A wire network of six cells at flux 1/12 per square

1 2 3 4 ·
1 2 2 5 ·
6 2 2 2 2

Equal digits mark the unit squares of one cell, and thin wires follow the cells' outlines. With f = 1/12 flux quanta per square, bound the lowest eigenvalue λ of (−i d/ds − a)², where a is the vector potential along a wire and junctions are Kirchhoff. In a superconductor, λ sets the Little–Parks shift of Tc.

Bounds are rounded outwards (lower ones down, upper ones up). Percentages come from the printed bounds.

From the picture's lower left corner, the junctions are at A(1, 3), B(2, 3), C(3, 3), D(3, 2), E(4, 2), F(0, 1), G(1, 1), H(4, 1), I(1, 0). A ring of length P whose flux is δ from an integer costs at least (2πδ/P)². Share out each wire's kinetic energy among rings:

cells enclosed | wires | P | flux | level | share | share×level ≥
1 | AF AG FG | 6 | 1/6 | π²/324 | 3/10 | 0.0091
2 | AB AG BD DH GI HI | 14 | 7/12 | 25π²/7056 | 2/5 | 0.0139
6 | FG FI GI | 4 | 1/12 | π²/576 | 2/5 | 0.0068
1, 6 | AF AG FI GI | 8 | 1/4 | π²/256 | 1/5 | 0.0077
2, 6 | AB AG BD DH FG FI HI | 16 | 2/3 | π²/576 | 1/10 | 0.0017
3, 4 | BC BD CE DE | 6 | 1/6 | π²/324 | 1/2 | 0.0152
4, 5 | CD CE DH EH | 6 | 1/6 | π²/324 | 1/2 | 0.0152

No wire's shares may exceed 1 in all, and each wire collects share×level from every ring through it. The phase θ is for later.

wire | cells beside it | ℓ | θ = 2πf∫x dy | share used | cost per probability
AB | 2 | 1 | 0 | 1/2 | 0.0139 + 0.0017 = 0.0156
AF | 1 | 3 | 0 | 1/2 | 0.0091 + 0.0077 = 0.0168
AG | 1, 2 | 2 | −π/3 | 1 | 0.0091 + 0.0139 + 0.0077 + 0.0017 = 0.0324
BC | 3 | 1 | 0 | 1/2 | 0.0152
BD | 2, 3 | 2 | −π/3 | 1 | 0.0139 + 0.0017 + 0.0152 = 0.0308
CD | 3, 4 | 1 | −π/2 | 1/2 | 0.0152
CE | 4 | 2 | −2π/3 | 1 | 0.0152 + 0.0152 = 0.0304
DE | 4, 5 | 1 | 0 | 1/2 | 0.0152
DH | 2, 5 | 2 | −π/2 | 1 | 0.0139 + 0.0017 + 0.0152 = 0.0308
EH | 5 | 1 | −2π/3 | 1/2 | 0.0152
FG | 1, 6 | 1 | 0 | 4/5 | 0.0091 + 0.0068 + 0.0017 = 0.0176
FI | 6 | 2 | 0 | 7/10 | 0.0068 + 0.0077 + 0.0017 = 0.0162
GI | 2, 6 | 1 | −π/6 | 1 | 0.0139 + 0.0068 + 0.0077 = 0.0284
HI | 2 | 6 | −5π/6 | 1/2 | 0.0139 + 0.0017 = 0.0156

The cheapest wire bounds the whole, so λ ≥ 0.0152, set by BC, CD, DE and EH. From above, London's trial state has constant modulus. If its phase winds (0, 1, 0, 0, 0, 0) times around the cells, its loop currents 2πj obey Kirchhoff's equations, with lengths as resistances and winding − flux as the source:

6j₁ − 2j₂ − j₆ = −1/6
−2j₁ + 14j₂ − 2j₃ − 2j₅ − j₆ = 1 − 7/12
−2j₂ + 4j₃ − j₄ = −1/12
−j₃ + 4j₄ − j₅ = −1/12
−2j₂ − j₄ + 4j₅ = −1/12
−j₁ − j₂ + 4j₆ = −1/12

Thus j ≈ (−0.025088, 0.019219, −0.018779, −0.030223, −0.018779, −0.022300), and Σj×(right side) ≈ 0.019696. Times 4π², over the total length 26, this gives λ ≤ 0.02991. The windings (0, 0, 0, 0, 0, 0) give the next-lowest value, 0.1151.

Solving on each wire gives an exact count. The levels below k² number Σ⌊kℓ/π⌋ plus the negative pivots of the Hermitian matrix with diagonal Σ cot kℓ and off-diagonals −Σexp(iθ)/sin kℓ.

Here every kℓ is below π, so only the pivots count.

k | pivots, A to I | count
0.1713 | 10.4, 11.0, 11.2, 11.7, 8.74, 9.72, 8.82, 1.85, 0.0022 | 0
0.1714 | 10.3, 11.0, 11.2, 11.6, 8.74, 9.72, 8.82, 1.84, −0.0029 | 1

The count gives 0.029343 ≤ λ ≤ 0.029378. The rings reach 52% of that upper bound, and London's exceeds it by 1.8%.

The three methods at this and other fields:

flux f | rings' bound, best shares | λ | London's bound | windings
1/16 | 0.0197 | 0.0353 to 0.0354 | 0.0368 | (0, 1, 0, 0, 0, 0)
1/12 | 0.0159 | 0.029343 to 0.029378 | 0.0300 | (0, 1, 0, 0, 0, 0)
1/8 | 0.0279 | 0.0544 to 0.0545 | 0.0594 | (0, 1, 0, 0, 0, 0)
3/16 | 0.0439 | 0.0976 to 0.0977 | 0.128 | (0, 2, 0, 0, 0, 0)
1/4 | 0.0474 | 0.114 to 0.115 | 0.183 | (1, 2, 0, 0, 0, 0)
3/8 | 0.0348 | 0.126 to 0.127 | 0.251 | (1, 3, 0, 1, 0, 0)
1/2 | 0.0467 | 0.141 to 0.142 | 0.318 | (1, 4, 0, 1, 0, 0)